A ground-state bootstrap for a spin-½ chain with XYY, YYX, ZXZ, XZ and ZX terms

Each site n ∈ ℤ has a spin ½, with Pauli matrices Xₙ, Yₙ, Zₙ, and

H = Σₙ [XₙYₙ₊₁Yₙ₊₂ + YₙYₙ₊₁Xₙ₊₂ + ZₙXₙ₊₁Zₙ₊₂ − 0.5 (XₙZₙ₊₁ + ZₙXₙ₊₁)].

Without a trial state, bound ⟨ZₙXₙ₊₁Zₙ₊₂⟩ and the energy per site, e, in every translation-invariant ground state.

Bounds are rounded outwards (lower ones down, upper ones up). Widths and percentages come from the printed bounds.

A ground state is stationary and no local operator A can lower its energy, so ⟨[H, A]⟩ = 0 and ⟨A†[H, A]⟩ ≥ 0. Here

[H, Xₙ] = 2i(−0.5Xₙ₋₁Yₙ − 0.5YₙXₙ₊₁ − Xₙ₋₂Yₙ₋₁Zₙ + Zₙ₋₂Xₙ₋₁Yₙ − Xₙ₋₁ZₙYₙ₊₁ − Yₙ₋₁ZₙXₙ₊₁ + YₙXₙ₊₁Zₙ₊₂ − ZₙYₙ₊₁Xₙ₊₂),
[H, Yₙ] = 2i(0.5Xₙ₋₁Xₙ − 0.5Zₙ₋₁Zₙ + 0.5XₙXₙ₊₁ − 0.5ZₙZₙ₊₁ + Yₙ₋₂Yₙ₋₁Zₙ − Zₙ₋₂Xₙ₋₁Xₙ + Zₙ₋₁ZₙZₙ₊₁ − XₙXₙ₊₁Zₙ₊₂ + ZₙYₙ₊₁Yₙ₊₂),
[H, Zₙ] = 2i(0.5Zₙ₋₁Yₙ + 0.5YₙZₙ₊₁ + Xₙ₋₂Yₙ₋₁Xₙ − Yₙ₋₂Yₙ₋₁Yₙ + Xₙ₋₁XₙYₙ₊₁ + Yₙ₋₁XₙXₙ₊₁ − Zₙ₋₁YₙZₙ₊₁ + XₙYₙ₊₁Xₙ₊₂ − YₙYₙ₊₁Yₙ₊₂).

A semidefinite program over locally translation-invariant density matrices on four spins gives only ⟨ZₙXₙ₊₁Zₙ₊₂⟩ ≤ 1. Each line adds one equation, or the real part of one inequality, rescaled and with its strings translated to the origin. It was picked for its gain and brevity, from up to 12 violated ones tried at that step. Its value at the previous optimum and the program's new bound follow.
- A = Y₁: ⟨X₁Z₂ + Z₁X₂ − X₁Y₂Y₃ − Y₁Y₂X₃ − 3Z₁X₂Z₃⟩ ≥ 0 (was −3.00), and now ⟨ZₙXₙ₊₁Zₙ₊₂⟩ ≤ 0.587.
- A = X₁ − 3iY₁: ⟨12X₁ + 7X₁Z₂ + 7Z₁X₂ − 22X₁Y₂Y₃ − 22Y₁Y₂X₃ − 58Z₁X₂Z₃⟩ ≥ 0 (was −10.52), and now ⟨ZₙXₙ₊₁Zₙ₊₂⟩ ≤ 0.508.
- A = Y₁: ⟨X₁X₂ − Z₁Z₂ − X₁X₂Z₃ + Y₁Y₂Z₃ − Z₁X₂X₃ + Z₁Y₂Y₃ + Z₁Z₂Z₃⟩ = 0 (was 0.53), and now ⟨ZₙXₙ₊₁Zₙ₊₂⟩ ≤ 0.496.
- A = Y₁Z₂: ⟨Z₁ − 2X₁X₂ − 2Z₁Z₂ − 2X₁X₃ + 2Y₁Y₃ − X₁X₂Z₃ − Y₁Y₂Z₃ + Z₁Z₂Z₃ − 2Y₁X₂Y₃X₄ + 2Y₁Y₂Y₃Y₄ − 2Y₁Y₂Z₃Z₄ + 2Z₁X₂X₃Z₄⟩ = 0 (was −1.26), and now ⟨ZₙXₙ₊₁Zₙ₊₂⟩ ≤ 0.488.

Starting afresh from e ≤ 2.068:
- A = Z₁Y₂: ⟨X₁Z₂ + 3Z₁X₂ − 8X₁Y₂Y₃ − 4Y₁Y₂X₃ − 4Z₁X₂Z₃⟩ ≥ 0 (was −10.25), and now e ≤ 0.622.
- A = Y₁X₂: ⟨X₁Z₂ + 3Z₁X₂ − 2X₁Y₂Y₃ − 6Y₁Y₂X₃ − 6Z₁X₂Z₃⟩ ≥ 0 (was −5.12), and now e ≤ 0.268.
- A = Y₁Z₂: ⟨3X₁Z₂ + Z₁X₂ − 4X₁Y₂Y₃ − 8Y₁Y₂X₃ − 4Z₁X₂Z₃⟩ ≥ 0 (was −3.12), and now e ≤ 0.208.
No short condition was found that clearly improves ⟨ZₙXₙ₊₁Zₙ₊₂⟩ ≥ −1.

The state may be averaged over complex conjugation and over the Pauli strings that commute with H, which settles many equations. With the remaining ones that fit the window (for single strings A within it), and the inequalities of all A on k adjacent spins, the bounds are as follows. Widths are those of e, relative to the estimate |e| ≈ 1.78745 from the trial state below.

spins | k | equations | ⟨ZₙXₙ₊₁Zₙ₊₂⟩ | e | width / |e| | time
3 | 1 | 1 | −1 to 0.595 | −2.613 to 0.110 | 152% | 0.04 s
4 | 2 | 5 | −1 to 0.430 | −2.068 to −0.062 | 112% | 0.09 s
5 | 3 | 22 | −0.814 to 0.123 | −1.8210 to −0.657 | 65% | 2 s
6 | 3 | 92 | −0.749 to 0.082 | −1.819 to −0.668 | 64% | 26 s

A matrix-product state of bond dimension 32 has ⟨ZₙXₙ₊₁Zₙ₊₂⟩ = −0.4872 and proves e ≤ −1.78745. On five spins:

conditions | ⟨ZₙXₙ₊₁Zₙ₊₂⟩
equations only | −0.854 to 0.854
equations, k = 1 | −0.854 to 0.381
equations, k = 2 | −0.854 to 0.327
equations, k = 3 | −0.814 to 0.123
e ≤ −1.78745 only | −0.653 to −0.337
equations, k = 3, e ≤ −1.78745 | −0.571 to −0.411

The interval from commutators, of width 0.937, is 3.0 times wider than the one from the trial energy, of width 0.316. On five spins positivity alone gives e ≥ −1.8213, and commutators raise that to −1.8210, closing about 0.9% of its gap to −1.78745. Without a trial state, the best bounds are −0.749 ≤ ⟨ZₙXₙ₊₁Zₙ₊₂⟩ ≤ 0.082 and −1.819 ≤ e ≤ −0.668. They come from the first table's row for six spins. The programs' certificates are not printed.